Freezing one spin at a time: a lower bound for indolizine in the Hubbard model

The molecule is C₈H₇N, with the SMILES c1ccn2cccc2c1. Its nine heavy atoms, numbered in that order, have one π orbital each, and the 10 bonds are 1–2–…–9, 1–9 and 4–8. The Hamiltonian is H = −t Σ hᵢⱼ + Σ εᵢnᵢ + U Σ nᵢ↑nᵢ↓, where hᵢⱼ = Σσ (c†ᵢσ cⱼσ + h.c.) hops along a bond. Here t = 1 and U = 6, so energies are in units of t. The site energy εᵢ is −4.5 on nitrogen 4, and 0 elsewhere.

We bound E₀, the lowest energy of this finite lattice model with 10 π electrons, from below using only 9×9 matrices.

Bounds are rounded outwards (lower ones down, upper ones up), unless marked “about”. Gaps and percentages come from the printed numbers.

The Hückel levels are −5.123, −1.729, −1.522, −0.962, −0.332, 0.623, 1.045, 1.572 and 1.927, so 10 free electrons close a shell below a gap of 0.955. Minimizing the one-body part and the interaction separately gives about −13.34. From above, the best determinant found, which breaks spin symmetry with |n↑ − n↓| up to 0.90, gives −5.919 and a Lanczos vector of spin 0 over 15,876 determinants gives E₀ ≤ −6.835, a correlation energy of 0.916.

Every multiplet has a state with five electrons of each spin. Write H = H↑ + H↓, where H↑ has the up spins' one-body terms and half of the interaction. The down electrons don't move in H↑ (a Falicov–Kimball model), so its minimum is found by freezing them on five atoms, raising those by 3, and filling the lowest five levels. H↓ has the same minimum. There are 126 patterns, and all were bounded in interval arithmetic in <0.01 s. These are the lowest eight and the highest two. A bond is cut if just one of its ends holds a frozen electron.

frozen on | equivalent patterns | bonds cut | moving electrons there | energy ≥
{1, 2, 3, 6, 8} | 1 | 7 | 1.34 | −4.4429
{1, 3, 6, 8, 9} | 1 | 7 | 1.34 | −4.4047
{1, 3, 6, 7, 8} | 1 | 7 | 1.33 | −4.3860
{2, 5, 7, 8, 9} | 1 | 7 | 1.33 | −4.3660
{1, 2, 3, 5, 8} | 1 | 7 | 1.33 | −4.3473
{2, 5, 6, 7, 9} | 1 | 6 | 1.33 | −4.3437
{1, 2, 6, 8, 9} | 1 | 5 | 1.31 | −4.3285
{1, 3, 5, 6, 8} | 1 | 9 | 1.38 | −4.3093
{4, 5, 6, 7, 8} | 1 | 2 | 1.60 | −2.4280
{1, 2, 3, 4, 9} | 1 | 3 | 1.85 | −2.3181

With {1, 2, 3, 6, 8} frozen, the filled levels are −4.968, −0.781, −0.427, 0.030 and 1.704, and the next is 3.194. Before rounding, the filled levels add up to the table's first energy, so E₀ ≥ 2×(−4.4429) = −8.8858. That closes 68% of the distance from −13.34 to the upper bound and leaves 224% of the correlation energy.

Nothing yet makes the frozen and the moving electrons share one density, as the two spins do at Sᶻ = 0 in any multiplet. Adding Σ wᵢ(nᵢ↑ − nᵢ↓) to H↑ and subtracting it from H↓ leaves H unchanged, and keeps the halves mirror images. A moving electron now pays wᵢ and a frozen one −wᵢ. The table gives densities per spin and atom for the pattern above, each rounded on its own, and tuned values of w, with w₁ = 0.

atom | frozen | moving | trial state | w
1 | 1 | 0.26 | 0.50 | 0
2 | 1 | 0.52 | 0.51 | 0.01
3 | 1 | 0.27 | 0.51 | 0.02
4 | 0 | 0.97 | 0.92 | 0.63
5 | 0 | 0.92 | 0.52 | 0
6 | 1 | 0.14 | 0.51 | −0.03
7 | 0 | 0.89 | 0.51 | 0.03
8 | 1 | 0.14 | 0.52 | −0.05
9 | 0 | 0.89 | 0.50 | 0

lowest patterns now | bonds cut | filled levels' sum ≥ | Σw over the pattern | energy ≥
{2, 4, 5, 7, 9} | 9 | −3.1033 | 0.67 | −3.7733
{1, 2, 5, 7, 9} | 6 | −3.7283 | 0.04 | −3.7683
{2, 5, 6, 7, 9} | 6 | −3.7580 | 0.01 | −3.7680
{2, 5, 7, 8, 9} | 7 | −3.7771 | −0.01 | −3.7671
{1, 3, 4, 5, 7} | 7 | −3.0867 | 0.68 | −3.7667
{3, 4, 5, 7, 9} | 7 | −3.0847 | 0.68 | −3.7647

So E₀ ≥ 2×(−3.7733) = −7.5466, and the gap shrinks by 65%, to 78% of the correlation energy. For other electron numbers N the same steps give:

U | N | a lowest pattern at w = 0 | bonds cut | E₀ ≥ | with tuned w | E₀ ≤ (determinant)
6 | 8 | {3, 5, 7, 8} | 7 | −14.564 | −11.204 | −9.043
6 | 12 | {1, 2, 6, 7, 8, 9} | 3 | 1.367 | 2.534 | 4.472